Bounds from concavity in the depleted Kondo model on the orthogonal-dimer chain at n = 1

Spin-½ electrons move on an infinite one-dimensional lattice with sites A, B, C and D in each cell. Each site i of kind B or C also has a localized spin ½, labelled i′. Each cell's bonds, with the far end's cell offset in brackets, are of three types:
  α (sides): A–B, A–C, B–D, C–D, with t = 1
  β (dimers): B–C, with t = 2
  γ (dimers): D–A(1), with t = 2
Each site has three bonds.

  H = −Σ_bonds t T_ij + Σ_sites J_K S_i·S_i′,

with T_ij = Σ_σ (c†_iσ c_jσ + h.c.), n_i = n_i↑ + n_i↓ and S_i the spin at i. Here J_K = 0 on A and D; J_K = 4 on B and C. There is n = 1 electron per site, and e is the ground-state energy per site. Let x = 2 be the hopping on the β and γ bonds. What do energy bounds at other values of x prove about w = ⟨∂H/∂x⟩ per site, in any ground state at x = 2?

Bounds on e and w are rounded outwards (lower ones down, upper ones up). Gaps come from the printed numbers.

Here w = −0.25⟨T_ij on β bonds⟩ − 0.25⟨T_ij on γ bonds⟩, averaged over equivalent terms. The ground state at x = 2 is a trial state at any other x, so e(x) ≤ e(2) + (x − 2)w. A lower bound at a larger x therefore limits w from below, and one at a smaller x from above.

Lower bounds come from Anderson's argument. In a symmetry-averaged state equivalent terms have equal means, so one cell of H − μ Σ n_i has the same mean as any cluster operator h with the same total coefficient for each type of term. That mean is at least the lowest level of h over all particle numbers, or the sum of these if several clusters share h. The equivalent sites are A ~ D and B ~ C. The coefficients are optimized on the sites A0 B0 C0 (I) and B0 D0 A1 (II), and then on A0 B0 C0 D0 A1, there with T_ij and S_i·S_j allowed on further pairs, in 0.3 s a point. Sites are named by position, so B1 is site B of cell 1. Upper bounds are from matrix-product states of bond dimension up to 56. The gap between the two is given relative to the energy that the upper bound gains over uncorrelated sites, filled at random so as to minimize just the on-site terms.

At x = 2, with sites numbered from 1 as listed, the coefficients on three sites, at μ = 0.15, round to
  h on I = −3.02(T_12 + T_13)/2 − 2 T_23 + 8(S_2·S_2′ + S_3·S_3′)/2 − 0.52 n_1 − 0.27(n_2 + n_3)/2.
  h on II = −0.98 T_12 − 2 T_23 + 0.12 n_2 + 0.1 n_3 − 0.03 n_1.
With 0, 1, 2, … electrons the lowest levels are about 0.00, −5.47, −8.66, −8.937, −8.941, −5.98, −1.58 on I; 0.00, −2.13, −4.261, −4.266, −4.271, −1.95, 0.38 on II. The proved minima give e ≥ [−8.9413 − 4.2706 + 0.15 × 4]/4 ≥ −3.153. A separate certificate, not shown, has less rounded coefficients, and its own minima over all particle numbers give −3.151.

At x = 4, the coefficients on three sites, at μ = 0.82, round to
  h on I = −2.87(T_12 + T_13)/2 − 4 T_23 + 8(S_2·S_2′ + S_3·S_3′)/2 − 0.47 n_1 − 1.68(n_2 + n_3)/2.
  h on II = −1.13 T_12 − 4 T_23 − 0.61 n_2 − 0.56 n_3 + 0.04 n_1.
The levels are about 0.00, −7.69, −12.204, −12.209, −12.212, −9.77, −4.30 on I; 0.00, −4.72, −9.444, −9.450, −9.455, −5.86, −2.26 on II. The proved minima give e ≥ [−12.2121 − 9.4549 + 0.82 × 4]/4 ≥ −4.597. A separate certificate with less rounded coefficients gives −4.595.

The table's other lower bounds, including all those on 5 sites, come from separate certificates that are not shown. Unless stated otherwise, what follows uses the better lower bound in each row.
x | lower bound, 3 sites | lower bound, 5 sites | upper bound | uncorrelated sites | gap
0 | −2.175 | −1.856 | – | – | –
0.5 | −2.384 | −2.063 | – | – | –
1 | −2.614 | −2.319 | −2.285 | −1.500 | 4.3%
1.5 | −2.868 | −2.604 | – | – | –
2 | −3.151 | −2.917 | −2.873 | −1.500 | 3.2%
3 | −3.814 | −3.634 | – | – | –
4 | −4.595 | −4.455 | −4.422 | −1.500 | 1.1%
6 | −6.367 | −6.276 | – | – | –
8 | −8.260 | −8.195 | – | – | –

The chords from x = 2 are:
  to 0: w ≤ (−2.873 + 1.856)/2 ≤ −0.508
  to 0.5: w ≤ (−2.873 + 2.063)/1.5 ≤ −0.540
  to 1: w ≤ (−2.873 + 2.319) ≤ −0.554
  to 1.5: w ≤ (−2.873 + 2.604)/0.5 ≤ −0.538
  to 3: w ≥ (−3.634 + 2.873) ≥ −0.761
  to 4: w ≥ (−4.455 + 2.873)/2 ≥ −0.791
  to 6: w ≥ (−6.276 + 2.873)/4 ≥ −0.851
  to 8: w ≥ (−8.195 + 2.873)/6 ≥ −0.887
So −0.761 ≤ w ≤ −0.554, from x = 3 and 1. The trial state has −0.653 (uncertified). With three sites the range is −0.861 to −0.349. The short chord to 1.5 is not the best, and over so small a step the gap 0.044 amounts to 0.088 in w.

At x = 1 the best chords go to 2 and 0.5: w ≥ (−2.917 + 2.285) ≥ −0.632 and w ≤ (−2.285 + 2.063)/0.5 ≤ −0.444, against −0.525 in the trial state.
At x = 4 the best chords go to 6 and 3: w ≥ (−6.276 + 4.422)/2 ≥ −0.927 and w ≤ (−4.422 + 3.634) ≤ −0.788, against −0.871 in the trial state.
Thus w falls by at least 0.156 from x = 1 to 4. Concavity also fills in the table: e(2.5) is at least the average of −2.917 and −3.634, so at least −3.276, and at most −2.873 + 0.5 × (−0.554) ≤ −3.150.